Ground state of 25 particles with the Coulomb repulsion 1/r on a prolate spheroid

25 identical classical particles lie on the spheroid ρ² + (z/1.5)² = 1 (ρ is the distance from the z axis). Each of the 300 pairs adds v = 1/r, with r the straight-line distance. Enclose the lowest energy E₀ over all configurations.

Bounds are rounded outwards (lower ones down, upper ones up). Gaps come from the printed bounds, and shares of the gap are rounded so that they add up.

The tangent in r² at r = 2.17 gives v ≥ 0.69124 − 0.048932r² (rounded outwards). All points lie in a ball of squared radius 2.25, so Σ_pairs r² ≤ 1406.25, and E₀ ≥ 138.5. A regular 25-gon at ρ = 1 has the distances 0.251, 0.497, 0.736, 0.964, 1.176, 1.369, 1.541, 1.689, 1.81, 1.902, 1.965, 1.996. Unrounded, they give v = 3.99, 2.01, 1.36, 1.04, 0.851, 0.730, 0.649, 0.592, 0.553, 0.526, 0.509, 0.501, so E₀ ≤ 333.

The best of 600 numerical descents (point group C2), with its particles grouped by place on the meridian, and with distances and energies from the unrounded positions:
particles | ρ | z | azimuths φ (°) | nearest r | Σv within
3 | 0.37 to 0.42 | 1.36 to 1.39 | 74 181 301 | 0.68 to 0.69 | 4.316
6 | 0.73 to 0.88 | 0.7 to 1.02 | 7 62 125 187 245 308 | 0.76 to 0.84 | 12.911
7 | 0.99 to 1 | −0.21 to 0.21 | 0 48 100 156 212 265 313 | 0.85 to 0.88 | 15.796
6 | 0.73 to 0.88 | −1.02 to −0.7 | 5 68 126 187 250 306 | 0.76 to 0.84 | 12.911
3 | 0.37 to 0.42 | −1.39 to −1.36 | 11 132 238 | 0.68 to 0.69 | 4.316
Pairs between rows add 18.103 (1 with 2), 12.243 (1 with 3), 7.578 (1 with 4), 3.213 (1 with 5), 30.884 (2 with 3), 18.198 (2 with 4), 7.578 (2 with 5), 30.884 (3 with 4), 12.243 (3 with 5), 18.103 (4 with 5). The total, verified and rounded up, gives E₀ ≤ 209.28.

Let K(x, x′) = Σ_m K_m(s, s′) cos m(φ − φ′), s being the place on the meridian. If each K_m is a positive semidefinite form in a few functions of s, then Σ_ij K, with i = j included, is a sum of squares. Subtracting it and sharing the one-body terms among the pairs gives E₀ ≥ 300 min [v − 2K(x, x′) + W(x) + W(x′)] with W = −K(x, x)/24. With functions adapted to the trial configuration above, a semidefinite program picks K at sampled positions, and the minimum is then bounded rigorously on small cells that cover all positions. Its dual, the relaxed optimum, is a pair distribution that no configuration need have. The table gives its (uncertified) particle count and mean z in zones cut midway between the rows above. Gaps are relative to 25a|v′(a)| = 30.5, with a = 0.820 the median nearest distance.
functions for m = 0, 1, … | relaxed optimum | lower bound | gap | seconds
5 3 2 | 5.07 at 1.33, 1.39 at 0.79, 12.11 at ≈0, 1.23 at −0.85, 5.2 at −1.31 | 197.8 | 38% | 4.8
7 5 3 2 1 | 2.74 at 1.29, 5.84 at 0.88, 8.21 at −0.02, 5.1 at −0.89, 3.11 at −1.28 | 205.19 | 13% | 5.1
9 7 6 5 3 2 1 | 2.49 at 1.39, 5.78 at 0.9, 8.59 at −0.01, 5.53 at −0.9, 2.61 at −1.38 | 208.74 | 1.8% | 5.9
13 11 10 8 7 6 4 3 1 | 2.59 at 1.37, 6.49 at 0.83, 6.91 at ≈0, 6.43 at −0.83, 2.58 at −1.37 | 209.09 | 0.62% | 10
13 12 12 11 9 8 7 5 4 2 1 | 2.56 at 1.37, 6.37 at 0.84, 7.05 at 0.01, 6.41 at −0.83, 2.61 at −1.37 | 209.11 | 0.56% | 14

Of the best kernel's gap of 0.17 (with shares from unrounded values), 25% is the trial's Σ_ij K, led by m = 4 (8%), m = 2 (6%) and m = 3 (4%). Passing from sampled positions to whole cells loses 39%, and the rest is pairs above the minimum.

The number n of particles with |z| < 1.5 cos(3π/16) ≈ 1.247 is 19 in the trial and 20.35 in the best kernel's relaxed optimum. Adding up the table's zones by their means would give 19.83, but the cut runs through a zone. Once n is fixed, pairs with two, one or no particles there can have separate minima. For n = 19 a new kernel gives 171 × 0.69704 + 114 × 0.69703 + 15 × 0.69704 ≥ 209.11. One more kernel is made for n = 0 to 18 together and one for n = 20 to 25 together (30 s in all), and each n takes the best bound from any kernel, the earlier ones included:
n | E, at least
0 to 1 | 209.19
2 to 3 | 209.18
4 to 5 | 209.17
6 to 7 | 209.16
8 to 9 | 209.15
10 to 11 | 209.14
12 to 13 | 209.13
14 to 16 | 209.12
17 to 25 | 209.11
No value of n is ruled out. In all, 209.11 ≤ E₀ ≤ 209.28, a gap of 0.56% against the tangent's 232%.